The third electron miniband of a GaAs/AlGaAs superlattice with five layers in 15.8 nm

At zero in-plane momentum, an electron's envelope u(z) has H = −(d/dz) p (d/dz) + V, with p = (38.1/m) meV nm² for a relative mass m. These model layers repeat without end:

layer | material | d (nm) | V (meV) | m
1 | Al0.3Ga0.7As | 0.8 | 250 | 0.092
2 | GaAs | 5 | 0 | 0.067
3 | Al0.1Ga0.9As | 3.5 | 85 | 0.075
4 | Al0.3Ga0.7As | 2.5 | 250 | 0.092
5 | GaAs | 4 | 0 | 0.067

Enclose miniband 3 for all Bloch vectors, in meV.

All bounds are rounded outwards (lower ones down, upper ones up). Widths, gaps and percentages come from the printed bounds.

A free (Neumann) cut lets u jump, so it can only lower the levels. A hard (Dirichlet) one forces u = 0, and can only raise them. Neither leaves any dependence on the Bloch vector. Cutting all five interfaces leaves boxes with levels V + p(jπ/d)², from j = 0 if free and j = 1 if hard. Here p ≈ 414.13, 568.7, 508.0, 414.13, 568.7 and pπ²/d² ≈ 6386, 224.5, 409.3, 654.0, 350.8. Rounded outwards, the free levels start 0, 0, 85, 224 and the hard ones 225, 351, 495, 898.

Cutting through the middles of layers 1 and 4 leaves two wells.

between layers | lowest free levels ≥ | lowest hard levels ≤
1 and 4 | 39.3, 158.3, 301.4 | 79.5, 250.9, 490.5
4 and 1 | 55.1, 303.0 | 165.6, 674.9

Sorted, these put miniband 3 in [158.3, 250.9] and miniband 4 above 301.4, which proves a gap between them.

Each level is certified by a count. A layer's solution with end values u and w gives ⟨H − E⟩ = a(u² + w²) − 2buw, where q = √(|E − V|/p), a = pq cot qd and b = pq/sin qd (hyperbolic if E < V). Adding these forms gives an exact Schur complement, a cyclic matrix in which neighbouring interfaces couple by −b (the last by +b if u is antiperiodic). So the levels below E number Σ ⌊qd/π⌋, over layers with E > V, plus that matrix's negative pivots (Wittrick–Williams).

By Floquet theory the bottom of miniband 3 is the third periodic level. At E = 187.3, with p and q unrounded in the later columns:

layer | E − V | q | qd | a | b
1 | −62.7 | 0.3891 | 0.311 | 534.28 | 509.40
2 | 187.3 | 0.5739 | 2.870 | −1169.92 | 1214.58
3 | 102.3 | 0.4488 | 1.571 | 0.04 | 227.97
4 | −62.7 | 0.3891 | 0.973 | 214.88 | 142.15
5 | 187.3 | 0.5739 | 2.296 | −289.05 | 435.96

From the interface before layer 1, the diagonal is 245.23, −635.64, −1169.88, 214.92, −74.17 and the corner entry −435.96. These rounded entries have pivots 245, −1694, −299, 389, 0.70, of the same signs as the exact ones, so the count is 0 + 2 = 2 and the bottom is above 187.3.

The top of miniband 3 is the third antiperiodic level. At E = 226.9:

layer | E − V | q | qd | a | b
1 | −23.1 | 0.2362 | 0.189 | 523.808 | 514.596
2 | 226.9 | 0.6317 | 3.158 | 21415.909 | −21418.921
3 | 141.9 | 0.5285 | 1.850 | −76.918 | 279.288
4 | −23.1 | 0.2362 | 0.590 | 184.469 | 156.405
5 | 226.9 | 0.6317 | 2.527 | −508.616 | 622.670

From the interface before layer 1, the diagonal is 15.192, 21939.717, 21338.991, 107.551, −324.147 and the corner entry 622.670. These rounded entries have pivots 15.2, 4509, −80409, 109, −0.65, of the same signs as the exact ones, so the count is 1 + 2 = 3 and the top is below 226.9.

Bisecting on the same count gives the levels for each choice of cut:

cut at | bottom ≥ | top ≤ | excess over the last row's width | time
every interface | 85 | 495 | 936% | –
every barrier | 158.3 | 250.9 | 134% | 0.3 s
middle of layer 1 only | 171.4 | 233.3 | 56% | 66 ms on average
middle of layer 2 only | 141 | 293 | 284% | –
middle of layer 3 only | 175 | 299 | 213% | –
middle of layer 4 only | 183.5 | 228.4 | 13% | –
middle of layer 5 only | 115 | 302 | 373% | –
no cut | 187.33 | 226.89 | – | 65 ms

The free cut in layer 1 loses about 16 at the bottom. Adding γu² just after it and subtracting γu² just before it changes nothing in the uncut crystal, but makes the bound 183.26 at γ = 130, 187.33 at γ = 270 and 176.45 at γ = 540 meV nm. These γ are chosen from the uncut crystal's edge state, as about half, once and twice its p(du/dz)/u ≈ 269 there.

With no cut, the bottom is also at most 187.34 and the top at least 226.88, so the width lies in [39.54, 39.56]. Miniband 2 ends in [113.98, 113.99], so the gap below lies in [73.34, 73.36]. Miniband 4 starts in [302.15, 302.16], so the gap above lies in [75.26, 75.28].